Choosing N-representability conditions beyond P, Q and G: 7 electrons in 6 orbitals of the radical [C]1=CN=C1 with its C1–C4 bond stretched to 2.10 Å

The radical C₃H₂N (SMILES [C]1=CN=C1, with its heavy atoms numbered from the left), with its C1–C4 bond stretched from 1.54 to 2.10 Å. It lies in the xy plane. Bond lengths in Å: C1–C2 1.34; N–C4 1.24. We keep 7 electrons in 6 localized ROHF/6-31G orbitals of the doublet, and freeze the other 20. Filled in the mean field: 1 = σ(N–C4), 2 = sp(C1), 3 = πz(C1–C2). Half filled: 4 = sp(C1) − p(N) − sp(C4). Empty: 5 = πz*(C1–C2), 6 = σ*(C1–C4).

H = Σ h_pq E_pq + ½ Σ (pq|rs)(E_pq E_rs − δ_qr E_ps), where E_pq = a_p†a_q + b_p†b_q, and a and b annihilate up and down electrons. Our bounds are for this finite model, defined by these rounded integrals, with h_pq = h_qp, (pq|rs) = (qp|rs) = (rs|pq) and all others zero. Repulsion integrals under 5 were replaced by their mean field. All energies are in millihartree.
h11 = −2554, h22 = −2610, h33 = −2403, h44 = −2186, h55 = −2200, h66 = −2382, h12 = −49, h14 = 41, h16 = −62, h24 = 2, h26 = −120, h35 = −158, h46 = 133
(11|11) = 609, (11|22) = 225, (11|33) = 267, (11|44) = 400, (11|55) = 268, (11|66) = 263, (22|22) = 614, (22|33) = 381, (22|44) = 306, (22|55) = 439, (22|66) = 531, (33|33) = 455, (33|44) = 273, (33|55) = 464, (33|66) = 400, (44|44) = 444, (44|55) = 283, (44|66) = 344, (55|55) = 499, (55|66) = 443, (66|66) = 580
(12|12) = 7, (14|14) = 97, (16|16) = 16, (23|23) = 33, (24|24) = 45, (25|25) = 58, (26|26) = 81, (35|35) = 142, (36|36) = 13, (45|45) = 5, (46|46) = 55, (56|56) = 18
(11|12) = −12, (11|14) = 109, (11|16) = −21, (11|24) = −48, (11|26) = 14, (11|35) = −32, (11|46) = 32, (22|14) = −48, (22|16) = 35, (22|24) = 78, (22|26) = 35, (22|35) = 133, (22|46) = −63, (33|14) = −14, (33|16) = 23, (33|24) = 23, (33|26) = 13, (33|35) = −15, (33|46) = −42, (44|12) = 15, (44|14) = −36, (44|16) = −31, (44|24) = −44, (44|26) = 14, (44|35) = 13, (44|46) = 59, (55|14) = −17, (55|16) = 28, (55|24) = 37, (55|26) = 19, (55|35) = 12, (55|46) = −51, (66|12) = 8, (66|14) = −57, (66|16) = 31, (66|24) = 40, (66|26) = 30, (66|35) = 108, (66|46) = −54
(12|14) = −20, (12|24) = −10, (12|26) = 13, (12|46) = 9, (14|16) = 9, (14|35) = −22, (14|46) = −19, (16|24) = 17, (16|35) = 11, (16|46) = −28, (23|25) = 42, (23|34) = 5, (23|45) = 8, (24|26) = −21, (24|35) = 30, (24|46) = −36, (25|34) = 8, (25|45) = 9, (25|56) = 5, (26|35) = 10, (26|46) = 8, (35|46) = −21, (36|56) = 14

How cheaply can we bound the energy E of the lowest doublet to within 2? The variational 2-RDM (two-electron reduced density matrix) lower bound, or bootstrap, is a semidefinite program. Its unknowns are the one- and two-body moments (expectation values), and it minimizes ⟨H⟩ under conditions that the true state meets. The moments that it finds, the minimizer, need not be those of any state. They can be taken real, and averaged over spin rotations and the changes of orbitals' signs that leave H unchanged. For an open shell, averaging over rotations makes the program smaller but the bound weaker. We start with the sum rules ⟨N⟩ = 7, ⟨E_pq N⟩ = 7⟨E_pq⟩ and ⟨S²⟩ = ¾, and with ⟨O†O⟩ ≥ 0 for every O that removes two electrons (the P condition), adds two (Q) or moves one (G). At each step we try further conditions, going on to larger ones, up to a limit, if none gains much. We shortlist them by their results, and from that list keep the cheapest that meets the target, or else the cheapest that gains at least nine tenths as much as the best.

For orbital 1, say, α1 = a1†a1, β1 = b1†b1, α1′ = 1 − α1, n1 = E11, m1 = 2 − n1, q1 = n1 − 1, S1 is its spin, and z1, s1 and d1 project on zero, single and double occupation. A configuration lists the number of electrons in each orbital. The upper bound comes from a trial state, here the lowest doublet eigenvector, at −10472.60. Its main configurations, with their weights rounded down, are 222100 86.9%, 212101 4.0%, 220120 3.4%, 212200 1.5%, 202102 1.1%, 222001 0.83%. Numbers are computed in floating point unless they are called proved. Proved bounds are rounded outwards. Unproved energies and gains can be off by 1 in their last digit, as we round them so that they add up. Working uses the printed numbers, an expectation value given without working uses the unrounded moments, and a 0 may be a small number rounded.

Step 1. P, Q and G give −10485.89, which leaves a gap of 13.29. We show a few of the moments, rounded, in units of 10⁻³. We mostly pick ones that differ a lot from the trial state's, or that a test below depends on.
moment | meaning | trial state | minimizer
d5 | πz*(C1–C2) doubly occupied | 41 | 51
m2m3 | holes in sp(C1) times holes in πz(C1–C2) | 15 | 88
m2n5 | holes in sp(C1) times electrons in πz*(C1–C2) | 23 | 105
m2n6 | holes in sp(C1) times electrons in σ*(C1–C4) | 98 | 150
S2·S5 | spin correlation of sp(C1) and πz*(C1–C2) | 1 | 6
S3·S4 | spin correlation of πz(C1–C2) and orbital 4 | 0 | 7
E52² | a pair from sp(C1) to πz*(C1–C2) | −82 | −187
Against the trial state, the minimizer changes the terms of H that move no electrons by +17.8. Among the others, it saves most on moving a pair from sp(C1) to πz*(C1–C2) (−6.1), then a pair from sp(C1) to σ*(C1–C4) (−5.4), then an electron from orbital 4 to σ*(C1–C4) (−4.4).

To find the numbered tests, we scan thousands of simple inequalities at the minimizer, and pick a few that it breaks, favouring short ones with a large estimated gain. For contrast, we sometimes add one that it meets.

(1) An orbital that is empty or doubly occupied acts as a spin ½ (Anderson's pseudospin), which adding a pair flips. W = ¼[(n2 − 1)(n3 − 1) + (E23² + E32²)] is a product of the pseudospins of sp(C1) and πz(C1–C2). It is ¼ or −¾ if neither is singly occupied, and otherwise 0. So W ≤ ¼(1 − s2).
⟨¼(1 − s2) − W⟩ = ⟨¼ m3 + ½ z2 − ¼ m2m3 − ½ E32²⟩ = ¼(103) + ½(32) − ¼(88) − ½(35) = 2.25, so it holds. The trial state gives 16.4.

(2) The spin of sp(C1) can couple to πz*(C1–C2) only while that holds one electron, and S2·S5 is −¾ in a singlet and ¼ in a triplet. So S2·S5 ≤ ¼ s5.
⟨¼ s5 − S2·S5⟩ = ¼(3) − 6 = −5.25, which is impossible. The trial state gives 1.5.

(3) Let T = S3 + S5, the spin of πz(C1–C2) and πz*(C1–C2), and R = S − T. They must couple to spin ½, so T·S = ½(S² + T² − R²) is 0 if T² = 0, and otherwise has these ranges: T² = ¾, −¼ to ¾; T² = 2, −½ to 1. So T² − T·S ≥ 0.
⟨T·R⟩ = ⟨S1·S3 + S2·S3 + S3·S4 + S3·S6 + S1·S5 + S2·S5 + S4·S5 + S5·S6⟩ = 0 + (−4) + 7 + 7 + 0 + 6 + 0 + 3 = 19
With T·S = T² + T·R, ⟨T² − T·S⟩ = ⟨−T·R⟩ = −19, which is impossible. The trial state gives 4.3. Mixing in 19/23.3 ≈ 82% of the trial state would repair it, so alone it can close at most that much of the gap.

(4) An odd number of electrons in sp(C1), orbital 4 and σ*(C1–C4) leaves a net spin. With Y = m2 − q4 − n6 and T = S2 + S4 + S6, Y + 2Tz is odd, so its square is at least 1, and averaging over rotations gives 3Y² + 4T² ≥ 3.
⟨Y²⟩ = ⟨1 + m2 + n6 + 2 z2 − s4 + 2 d6 − 2 m2q4 − 2 m2n6 + 2 q4n6⟩ = 1000 + 124 + 111 + 2(32) − 954 + 2(24) − 2(29) − 2(150) + 2(−13) = 9
⟨T²⟩ = ⟨¾ s2 + ¾ s4 + ¾ s6 + 2 S2·S4 + 2 S2·S6 + 2 S4·S6⟩ = ¾(60) + ¾(954) + ¾(63) + 2(−33) + 2(12) + 2(−32) ≈ 702
⟨3Y² + 4T² − 3⟩ = 3(9) + 4(702) − 3000 = −165, which is impossible. The trial state gives 45.

Erdahl's T1 condition is ⟨O†O + OO†⟩ ≥ 0 for any sum O of products of three annihilators. The three-body terms cancel. T2 is like T1, but for products of a creator followed by two annihilators. Braces limit O to some orbitals. Three sets in braces give the orbitals for each of O's three factors. Doublet or quartet limits O to that spin. We can ask that a few orbitals have a positive reduced density matrix, with only the electron numbers and spins that the other orbitals can complete. Its higher moments are new unknowns, shared with any other condition on those orbitals.
A condition's cost is its number of Lagrange multipliers: one for an equation or inequality, and r(r + 1)/2 for each spin block with r rows, which makes 2034 for P, Q and G. Its least eigenvalue is that of its matrix at the current minimizer, in the moments' units, with a row for each distinct product of operators. Its gain is the rise in the bound when we add it and solve again. A density matrix has a row for each allowed state. Higher moments are chosen to make the least eigenvalue as large as possible, even where kept conditions share them.
To search for good orbitals for a type of condition, we estimate the gains of many choices, solve with up to three of the most promising, and list the best. Other candidates may just take the orbitals of a numbered test. In all we solve with 17 conditions, and list 10.
condition | cost | least eigenvalue | gain
(3) alone | 1 | – | 0.64
density matrix of {2,5} | 15 | −2.5 | 0.23
(3) for every choice of orbitals | 15 | – | 0.64
(2) for every choice of orbitals | 30 | – | 0.50
density matrix of {2,4,6} | 104 | −0.88 | 2.45
density matrix of {2,3,5} | 104 | −1.3 | 4.60
T2 on {2,5}†{2,3}{3,5} | 126 | −11 | 2.00
doublet T2 on {3,5}†{2,4}{4,5,6} | 253 | −14 | 3.05
quartet T2 on {2,3,4,6} | 300 | −15 | 1.89
T1 on {3,5}{2,3,4}{2,5,6} | 396 | −16 | 6.17
We keep T1 on {3,5}{2,3,4}{2,5,6}, and the gap falls to 7.12.

Step 2. The unit is now 10⁻⁴.
moment | meaning | trial state | minimizer
m2n6 | holes in sp(C1) times electrons in σ*(C1–C4) | 978 | 1293
m3n6 | holes in πz(C1–C2) times electrons in σ*(C1–C4) | 110 | 435
n5n6 | electrons in πz*(C1–C2) times electrons in σ*(C1–C4) | 108 | 439
E64 | an electron from orbital 4 to σ*(C1–C4) | −1247 | −1451
E62² | a pair from sp(C1) to σ*(C1–C4) | −2109 | −2560

(5) This tests the amplitude for moving an electron from orbital 4 to σ*(C1–C4) with the T1 operators u = a2a4b4, v = a2b4a6 and w = a2a6b6, writing (u,v) for ⟨u†v + vu†⟩.
(u,u) = ⟨α2α4β4 + α2′α4′β4′⟩ = ⟨½ + ½ q4 − ½ s4 − ½ m2q4⟩ = 5000 + ½(101) − ½(9574) − ½(353) = 87
(v,v) = ⟨α2β4α6 + α2′β4′α6′⟩ = ⟨¼ m2 + ¼ n6 − ¼ m2q4 − ¼ m2n6 + ¼ q4n6 − ⅓ S2·S4 + ⅓ S2·S6 − ⅓ S4·S6⟩ = ¼(1092) + ¼(1085) − ¼(353) − ¼(1293) + ¼(−83) − ⅓(−249) + ⅓(97) − ⅓(−251) = 311
(w,w) = ⟨α2α6β6 + α2′α6′β6′⟩ = ⟨½ m2 + d6 − ½ m2n6⟩ = ½(1092) + 204 − ½(1293) = 103.5
(u,v) = ⟨a6†a4α2′ − a6†a4β4⟩ = ⟨−½ E64 + ½ E64m4 + ⅙ E64m2 + ⅙ E62E24⟩ = −½(−1451) + ½(−964) + ⅙(−440) + ⅙(20) = 173.5
(u,w) = ⟨a6†b6†b4a4⟩ = ⟨½ E64²⟩ = ½(−11) = −5.5
(v,w) = ⟨b6†b4α2′ − b6†b4α6⟩ = ⟨−½ E64n6 + ⅓ E64m2 − ⅙ E62E24⟩ = −½(32) + ⅓(−440) − ⅙(20) = −166
For O = u − v − w, (O,O) = 87 + 311 + 103.5 − 2(173.5) − 2(−5.5) + 2(−166) = −166.5, which is impossible. The trial state gives 105.

(6) This tests the amplitude for moving an electron from orbital 4 to σ*(C1–C4) with the T2 operators u = E43a5, v = E45a3 and w = E63a5.
(u,u) = ⟨½ m3 + ½ n5 + ½ m3q4 − ½ m3n5 − ½ q4n5 − 2 S3·S4⟩ = ½(943) + ½(954) + ½(−15) − ½(1705) − ½(29) − 2(24) = 26
(v,v) = ⟨½ m3 + ½ n5 + ½ m3q4 − ½ m3n5 − ½ q4n5 − 2 S4·S5⟩ = ½(943) + ½(954) + ½(−15) − ½(1705) − ½(29) − 2(13) = 48
(w,w) = ⟨n5 − ½ m3n5 + ½ m3n6 − ½ n5n6 − 2 S3·S6⟩ = 954 − ½(1705) + ½(435) − ½(439) − 2(22) = 55.5
(u,v) = ⟨−¼ m3 − ¼ n5 − ¼ m3q4 + ¼ m3n5 + ¼ q4n5 + S3·S4 − S3·S5 + S4·S5⟩ = −¼(943) − ¼(954) − ¼(−15) + ¼(1705) + ¼(29) + 24 − (−39) + 13 = 39
(u,w) = ⟨−½ E64n5 + E63E34⟩ = −½(−66) + (−105) = −72
(v,w) = ⟨−½ E63E34 − ½ E54E65⟩ = −½(−105) − ½(33) = 36
For O = u − v + w, (O,O) = 26 + 48 + 55.5 − 2(39) + 2(−72) − 2(36) = −164.5, which is impossible. The trial state gives 233.

We solve with 14 conditions, and list 8.
condition | cost | least eigenvalue | gain
(6) with any coefficients | 6 | −58 | 0.09
T1 on {2}{4,6}{4,6} | 11 | −61 | 0.62
doublet T2 on {2,4,6}†{5}{3,5} | 45 | −38 | 0.23
T1 on {2,4}{4,6}{1,4,6} | 101 | −69 | 1.00
density matrix of {2,3,5} | 104 | −3.4 | 0.87
T1 on {1,2,4,6} | 220 | −76 | 1.34
T2 on {2,4,5,6}†{5}{2,3,5} | 246 | −39 | 0.29
quartet T2 on {1,2,4,6} | 300 | −81 | 0.51
We keep T1 on {1,2,4,6}, and the gap falls to 5.78.

Step 3.
moment | meaning | trial state | minimizer
m3n5 | holes in πz(C1–C2) times electrons in πz*(C1–C2) | 1637 | 1695
m3n6 | holes in πz(C1–C2) times electrons in σ*(C1–C4) | 110 | 371
n5n6 | electrons in πz*(C1–C2) times electrons in σ*(C1–C4) | 108 | 337
E32² | a pair from sp(C1) to πz(C1–C2) | 181 | 248
E52² | a pair from sp(C1) to πz*(C1–C2) | −824 | −1404

(7) This tests the amplitude for moving a pair from sp(C1) to πz(C1–C2) with the T1 operators u = a3b3a5, v = a2b2a5 and w = a5a6b6.
(u,u) = ⟨α3β3α5 + α3′β3′α5′⟩ = ⟨½ n5 + z3 − ½ m3n5⟩ = ½(963) + 401 − ½(1695) = 35
(v,v) = ⟨α2β2α5 + α2′β2′α5′⟩ = ⟨½ n5 + z2 − ½ m2n5⟩ = ½(963) + 220 − ½(429) = 487
(w,w) = ⟨α5α6β6 + α5′α6′β6′⟩ = ⟨1 − ½ n5 − n6 + d6 + ½ n5n6⟩ = 10000 − ½(963) − 1023 + 188 + ½(337) = 8852
(u,v) = ⟨a3†b3†b2a2⟩ = ⟨½ E32²⟩ = ½(248) = 124
(u,w) = ⟨a6†b6†b3a3⟩ = ⟨½ E63²⟩ = ½(52) = 26
(v,w) = ⟨a6†b6†b2a2⟩ = ⟨½ E62²⟩ = ½(−2391) = −1195.5
For O = 20u − 8v − w, (O,O) = 400(35) + 64(487) + 8852 − 320(124) − 40(26) + 16(−1195.5) = −5828, which is impossible. The trial state gives 6548. So alone it can close at most 5828/12376 ≈ 47% of the gap.

T2′ extends T2 by letting each of its two squares add its own single annihilators, on any of the same orbitals, to O.
We solve with 24 conditions, and list 10.
condition | cost | least eigenvalue | gain
(7) alone | 1 | – | 0.03
quartet T2 on {2,3,5} | 45 | −22 | 0.25
density matrix of {2,3,5} | 104 | −3.2 | 0.80
doublet T2 on {3,5}†{2,4}{1,4,6} | 253 | −45 | 0.16
T2 on {2,4,5}†{2,5}{3,5} | 276 | −27 | 0.31
quartet T2 on {2,3,4,5} | 300 | −33 | 0.47
T1 on {3,5}{4,5,6}{2,3,4,5} | 423 | −53 | 0.46
density matrix of {2,3,4,5} | 846 | −1.7 | 1.79
T1 on {2,3,4,5,6} | 875 | −63 | 1.29
T2′ on {2,3,4,5}†{2,3}{2,3,5} | 898 | −56 | 0.72
We keep the density matrix of {2,3,4,5}, and the gap falls to 3.99.

Step 4.
moment | meaning | trial state | minimizer
m2n5 | holes in sp(C1) times electrons in πz*(C1–C2) | 228 | 361
n5n6 | electrons in πz*(C1–C2) times electrons in σ*(C1–C4) | 108 | 217
S5·S6 | spin correlation of πz*(C1–C2) and σ*(C1–C4) | −2 | 20
E53 | an electron from πz(C1–C2) to πz*(C1–C2) | 231 | 174
E52² | a pair from sp(C1) to πz*(C1–C2) | −824 | −1178
Against the trial state, the minimizer changes the terms of H that move no electrons by +6.8. Among the others, it saves most on moving a pair from sp(C1) to πz*(C1–C2) (−2.1), then an electron from πz(C1–C2) to πz*(C1–C2) (−1.4), then a pair from sp(C1) to σ*(C1–C4) (−1.3).

We solve with 28 conditions, and list 12.
condition | cost | least eigenvalue | gain
T1 on {1,3,5,6} | 220 | −12 | 0.03
quartet T2 on {1,2,4,6} | 300 | −18 | 0.16
T1 on {3,5}{4,6}{1,2,6} | 308 | −14 | 0.17
T2′ on {2,4,6} | 606 | −17 | 0.07
T2 on {1,2,4,6}†{2,6}{2,4,6} | 606 | −14 | 0.08
density matrix of {1,2,4,6} | 846 | −0.81 | 1.50
T1 on {2,3,4,5,6} | 875 | −19 | 0.50
doublet T2 on {1,2,4,6}†{2,6}{1,2,4} | 990 | −16 | 0.11
quartet T2 on {1,2,3,4,5,6}†{1,3,4,6}{2,3,4,6} | 1830 | −27 | 0.38
doublet T2 on {1,2,3,4,5,6}†{4,6}{2,3,4,6} | 2628 | −22 | 0.23
all of T1 | 2695 | −32 | 1.32
T2 on {2,3,4,5,6}†{4,6}{1,2,3,4,5,6} | 6085 | −29 | 0.74
We keep the density matrix of {1,2,4,6}, and the gap falls to 2.49.

Step 5.
moment | meaning | trial state | minimizer
n5n6 | electrons in πz*(C1–C2) times electrons in σ*(C1–C4) | 108 | 192
S2·S3 | spin correlation of sp(C1) and πz(C1–C2) | −37 | −64
S5·S6 | spin correlation of πz*(C1–C2) and σ*(C1–C4) | −2 | 15
E53 | an electron from πz(C1–C2) to πz*(C1–C2) | 231 | 211
E64 | an electron from orbital 4 to σ*(C1–C4) | −1247 | −1314

We solve with 9 conditions, and list 6.
condition | cost | least eigenvalue | gain
T2 on {3,4,5,6}†{1,5,6}{3,5,6} | 1896 | −13 | 0.04
all of T1 | 2695 | −29 | 0.57
quartet T2 on {2,3,4,5,6}†{1,3,4,5,6}{2,3,4,5,6} | 2850 | −13 | 0.17
quartet T2 | 4095 | −15 | 0.21
doublet T2 on {2,3,4,5,6}†{4,5,6}{2,3,4,6} | 5050 | −16 | 0.16
T2′ on {2,3,4,5,6} | 10455 | −48 | 0.84
We keep all of T1, and the gap falls to 1.92.

These five additions cost 5003, and meet the target. Leaving out each addition in turn would lose 0.00, 0.00, 0.90, 0.75 and 0.57. So T1 on {3,5}{2,3,4}{2,5,6}, the costliest that the target can spare, could now be dropped, which would save 396 and leave a gap of 1.92. For comparison, P, Q and G would leave 3.53 with all of T1 at a cost of 2695, or 0.74 with all of T2′ at a cost of 30201.

For the member of the multiplet with Sz = S, which S₊ annihilates, instead of the average over rotations, P, Q and G alone would cost 5772 and leave an energy gap of 7.24.

For the conditions that we kept, the Lagrange multipliers write H as a constant plus terms with nonnegative expectation values (a sum-of-squares certificate, too long to print). Rounding them and the trial state, checking in exact arithmetic and rounding the result outwards proves −10474.52 ≤ E ≤ −10472.59.
Evaluating the certificate in the trial state shows where the remaining gap is, rounded so as to add up: 0.01 in P, 0.09 in Q, 0.70 in G, 0.28 in the density matrix of {2,3,4,5}, 0.29 in the density matrix of {1,2,4,6} and 0.55 in all of T1. The other conditions have under 0.01 each.